A particle in a polyiamond of 16 triangles

·· ·· ·· ▲A ·· ··
·· ·· ▲B ▼C ▲D ··
▼E ▲F ▼G ▲H ▼I ▲J
▲K ▼L ▲M ▼N ▲O ▼P

These equilateral triangles of side 1 are joined along their common edges. Bound the lowest eigenvalue λ₁ of the continuum −∇² with hard walls. Where is the particle?

Bounds are rounded outwards (lower ones down, upper ones up), and the tabulated levels μ are rounded down. Gaps come from the printed bounds.

The area is 4√3, so Faber–Krahn gives λ₁ ≥ 2.622. Along the three lattice directions, chord lengths ℓ are at most (4, 3, 3) in G; (3, 3, 3) in H, I and N; (4, 3, 2) in B, C, F and L. Each chord costs at least π²/ℓ², |∇ψ|² is 2/3 of the three squared derivatives' sum, and no triangle, listed or not, has a smaller Σ1/ℓ² than the first, so λ₁ ≥ (2π²/3)(1/16 + 1/9 + 1/9) ≥ 1.873.

Crouzeix–Raviart functions are linear on each triangle and match only at edge midpoints. Their lowest level μ obeys μu = 16u − 4s, where s sums u over the other edges of an edge's two triangles. By Collatz–Wielandt, the largest s/u for any positive u on the 18 inner edges bounds μ from below:

edge | u | s | s/u ≤
AC | 20 | 33 + 30 = 63 | 3.150
BC | 33 | 20 + 59 + 30 = 109 | 3.304
BG | 59 | 33 + 74 + 88 = 195 | 3.306
CD | 30 | 20 + 33 + 46 = 99 | 3.300
DI | 46 | 30 + 78 + 44 = 152 | 3.305
EF | 40 | 74 + 57 = 131 | 3.275
FG | 74 | 59 + 40 + 57 + 88 = 244 | 3.298
FL | 57 | 40 + 74 + 30 + 42 = 186 | 3.264
GH | 88 | 59 + 74 + 78 + 80 = 291 | 3.307
HI | 78 | 46 + 88 + 80 + 44 = 258 | 3.308
HN | 80 | 88 + 78 + 51 + 46 = 263 | 3.288
IJ | 44 | 46 + 78 + 20 = 144 | 3.273
JP | 20 | 44 + 20 = 64 | 3.200
KL | 30 | 57 + 42 = 99 | 3.300
LM | 42 | 57 + 30 + 51 = 138 | 3.286
MN | 51 | 80 + 42 + 46 = 168 | 3.295
NO | 46 | 80 + 51 + 20 = 151 | 3.283
OP | 20 | 20 + 46 = 66 | 3.300

So μ ≥ 16 − 4×43/13 = 36/13, from HI. Liu's bound 1/λ₁ ≤ 1/μ + (0.1893h)² allows for what such functions miss on triangles of side h. With h = 1 it gives λ₁ ≥ 2.519. From above, take a continuous piecewise linear ψ with these values on the lattice with h = 1/2, where dots lie on the wall:

                 ·
               ·   ·
             ·   3   ·
           ·   8   8   ·
 ·   ·   ·  12  16  11   ·
   ·   5  13  20  19  11   ·
     ·  10  17  19  15   7   ·
   ·   4   9  12  11   7   ·
 ·   ·   ·   ·   ·   ·   ·

With Σψ² = 3169 and Σψψ′ = 7672 over neighbouring pairs, λ₁ ≤ 32(9507 − 7672)/(9507 + 7672) ≤ 3.419. On finer meshes, the same two methods give:

h | edges | μ | lower | upper | gap/upper | time
1/2 | 84 | 3.0906 | 3.007 | 3.414 | 12% | 7 ms
1/4 | 360 | 3.1647 | 3.142 | 3.257 | 3.5% | 10 ms
1/8 | 1488 | 3.187 | 3.181 | 3.215 | 1.1% | 30 ms
1/16 | 6048 | 3.19408 | 3.1926 | 3.2024 | 0.31% | 0.2 s (also bounding λ₂ to λ₅)

Given λ₂ ≥ 7.2 from the last mesh, Lehmann–Goerisch with 1057 quartic functions narrows this to 3.197354 ≤ λ₁ ≤ 3.197373.

From the largest down, the probabilities in the best trial state, and in brackets those of the Crouzeix–Raviart eigenvector at h = 1 (both uncertified), are H 23.9% (21.1%), G 15.3% (17.4%), N 12.9% (11.4%), I 12.2% (10.5%), F 6.7% (10.5%), L 4.6% (5.9%), M 4.3% (4.4%), B 4.1% (4.7%), D 3.7% (3.1%), C 3.4% (2.4%), O 3.1% (2.6%), J 3.1% (2.3%) and the other four together 2.7% (3.7%).